Moment hierarchy for the spin-1/2 Heisenberg model on a planar tiling (3.5²; 5⁴; 5⁶), J = (0.8, 1, 1)

Spins 1/2 sit on an infinite planar tiling with the polygons (3.5²; 5⁴; 5⁶) around its vertices. Its 2D cell has ten sites (A, B1 to B3, C1 to C6), and B1(−1,1) is B1 shifted by (−1,1) cells. Each cell's 18 bonds form three symmetry classes:
class 1, J₁ = 0.8: A–B1, A–B1(−1,1), A–B2, A–B2(0,1), A–B3, A–B3(−1,0) (making a connected net)
class 2, J₂ = 1: B1–C1, B1–C6, B2–C3(−1,0), B2–C4, B3–C2, B3–C5(0,1) (making three-site paths)
class 3, J₃ = 1: C1–C2, C1–C3, C2–C3, C4–C5, C4–C6, C5–C6 (making triangles)
H = Σ J Sᵢ·Sⱼ counts each bond once, with ħ = 1. Bound the ground-state energy per site, e.

Bounds and proved ranges are rounded outwards (lower ends down, upper ends up), and a tiny safety margin can shift even round values. Gaps and percentages come from the printed numbers.

Let c₁, c₂, c₃ be the means of ⟨S·S⟩ over each class. Then e = 0.48 c₁ + 0.6 c₂ + 0.6 c₃. Adding angular momenta shows 2c₂ ≥ −1 on a two-arm star (B1, C1, C6), 2c₁ + 2c₂ ≥ −3/2 on a four-arm star (B1, A, C1, C6, A(1,−1)) and 3c₃ ≥ −3/4 on a triangle (C1, C2, C3). Multiplying by 0.06, 0.24 and 0.2 and summing gives e ≥ −0.5700.

Any state bounds e from above. These repeat a unit along the given cell vectors, perhaps with commuting or disjoint gates on top, so that interval arithmetic can evaluate them on the infinite lattice.
optimized unit | repeated by | e ≤
ten unentangled spins | (1,0) (0,1) | −0.2760
ten spins with 18 commuting gates exp(−iθSᶻSᶻ), one a bond, in local axes | (1,0) (0,1) | −0.4041
one 10-site cluster | (1,0) (0,1) | −0.4214
two 10-site clusters joined by four 4-site gates | (1,0) (1,−2) | −0.4349

The matrix ⟨P†Q⟩ over any list of operators is positive semidefinite in every state. A ground state averaged over symmetries keeps its energy, so entries can be equated under translations and 12 point operations, and many vanish or coincide by spin symmetries and time reversal. Optimizing over the remaining entries, or moments, is a semidefinite program, whose dual certificate is verified in interval arithmetic. Lists are centred on A, B1 and C1, with 1 included, and reach is the sum of an operator's sites' distances from the centre, in bonds. For example, with A, B1, B2 as sites 0 to 2, the matrix's real part, summed over components, includes
P \ Q | S₀ | S₁ | S₂ | iS₀×S₁ | iS₀×S₂
S₀ | 3/4 | c₁ | c₁ | −c₁ | −c₁
S₁ | c₁ | 3/4 | ⟨S₁·S₂⟩ | c₁ | 0
S₂ | c₁ | ⟨S₁·S₂⟩ | 3/4 | 0 | c₁
iS₀×S₁ | −c₁ | c₁ | 0 | 3/8 − (1/2)c₁ | (1/2)⟨S₁·S₂⟩
iS₀×S₂ | −c₁ | 0 | c₁ | (1/2)⟨S₁·S₂⟩ | 3/8 − (1/2)c₁

rung | operators added (how many at each centre) | moments | e ≥ | relative gap to −0.4349 | uncertified c₁, c₂, c₃ | seconds
1 | Sᵢ to reach 1 (7+5+4) | 10 | −1.0351 | 138% | −0.75, −0.75, −0.38 | <0.1
2 | Sᵢ to reach 3 (55+43+22) | 99 | −0.8674 | 99% | −0.50, −0.69, −0.36 | <0.1
3 | Sᵢ·Sⱼ on bonds to reach 4 (30+24+11) | 160 | −0.6245 | 44% | −0.37, −0.50, −0.25 | 0.1
4 | Sᵢ×Sⱼ on bonds to reach 5 (72+50+25) | 502 | −0.5204 | 20% | −0.24, −0.42, −0.25 | 0.4
5 | rank-2 SᵢSⱼ on bonds to reach 4 (30+24+11) | 502 | −0.5204 | 20% | −0.24, −0.42, −0.25 | 0.4
6 | products of spins two steps apart to reach 2 (99+60+21) | 1213 | −0.5105 | 17% | −0.24, −0.41, −0.24 | 2
7 | three-spin products to reach 2 (60+24+12) | 1344 | −0.4988 | 15% | −0.25, −0.40, −0.23 | 2
8 | Sᵢ·Sⱼ on bonds to reach 5 (72+50+25); Sᵢ×Sⱼ on bonds to reach 6 (78+58+28); rank-2 SᵢSⱼ on bonds to reach 5 (72+50+25); products of spins two steps apart to reach 4 (333+240+93); three-spin products to reach 4 (132+80+40) | 4449 | −0.4888 | 12% | −0.24, −0.40, −0.23 | 45
Rank 2 is the symmetric traceless part of the tensor product, and pairs two steps apart get all three products. Three-spin products live on connected triples, as Sᵢ(Sⱼ·Sₖ) and Sᵢ·(Sⱼ×Sₖ). The levels of a three-arm star require c₁ + 2c₂ ≥ −1.25, but rungs 1, 2 and 3 have −2.25, −1.88 and −1.37. Rung 4 has −1.08.

Starting from rung 7's −0.4988, each group of operators is either dropped or extended by one shell, and the extensions' gains were used to choose rung 8:
operators | e ≥ if dropped | next reach (how many) | moments | e ≥ if extended
Sᵢ | −0.5099 | 4 (109+81+49) | 1910 | −0.4982
Sᵢ·Sⱼ on bonds | −0.4992 | 5 (72+50+25) | 1609 | −0.4987
Sᵢ×Sⱼ on bonds | −0.5099 | 6 (78+58+28) | 1476 | −0.4983
rank-2 SᵢSⱼ on bonds | −0.4988 | 5 (72+50+25) | 1609 | −0.4988
products of spins two steps apart | −0.5042 | 3 (135+84+39) | 1605 | −0.4971
three-spin products | −0.5105 | 3 (132+80+32) | 1603 | −0.4944
Dropping three-spin products costs most, 0.0117 or 18% of that rung's gap. Of the extensions that were run, that of three-spin products gains most, 0.0044 or 6.9% of that rung's gap. Adding Sᵢ·Sⱼ on bonds gained 0.2429 at first, but only 0.0004 of that is lost by dropping them now.

Rung 8 raises the −0.5700 worked out above to −0.4888, with a separate certificate that isn't printed. So −0.4888 ≤ e ≤ −0.4349, which is 0.1589 to 0.2128 below the unentangled state's −0.2760. Minimizing and maximizing a mean under rung 7 and e ≤ −0.4349 bounds it too.
symmetry-averaged mean | rung 8, uncertified | best trial state | proved range
c₁ | −0.236 | −0.202 | −0.321 to −0.038
c₂ | −0.398 | −0.337 | −0.497 to −0.218
c₃ | −0.227 | −0.226 | −0.251 to −0.093
S·S on A–C1 (2 steps) | 0.102 | not run | −0.095 to 0.164
S·S on A–A(1,0) (2 steps) | 0.111 | not run | ≥ −0.249
S·S on A–C3 (3 steps) | −0.104 | not run | ≥ −0.472
S·S on A–B1(−1,0) (3 steps) | 0.003 | not run | not run
S·S on A–C1(0,1) (4 steps) | −0.095 | not run | not run

At other values of J₁, rung 7 and a state with commuting gates, its repeating unit and angles chosen afresh for each row, give these bounds, beside the rung's uncertified means:
J₁ | e ≥ | e ≤ | relative gap | c₁ | c₂ | c₃ | S·S on A–C1
0.2 | −0.4268 | −0.3604 | 18% | −0.12 | −0.46 | −0.22 | 0.10
0.4 | −0.4455 | −0.3691 | 21% | −0.18 | −0.44 | −0.23 | 0.12
0.6 | −0.4703 | −0.3838 | 23% | −0.23 | −0.42 | −0.23 | 0.12
1 | −0.5294 | −0.4354 | 22% | −0.26 | −0.39 | −0.23 | 0.11
1.2 | −0.5612 | −0.4672 | 20% | −0.27 | −0.38 | −0.24 | 0.11
1.6 | −0.6268 | −0.5349 | 17% | −0.28 | −0.36 | −0.24 | 0.11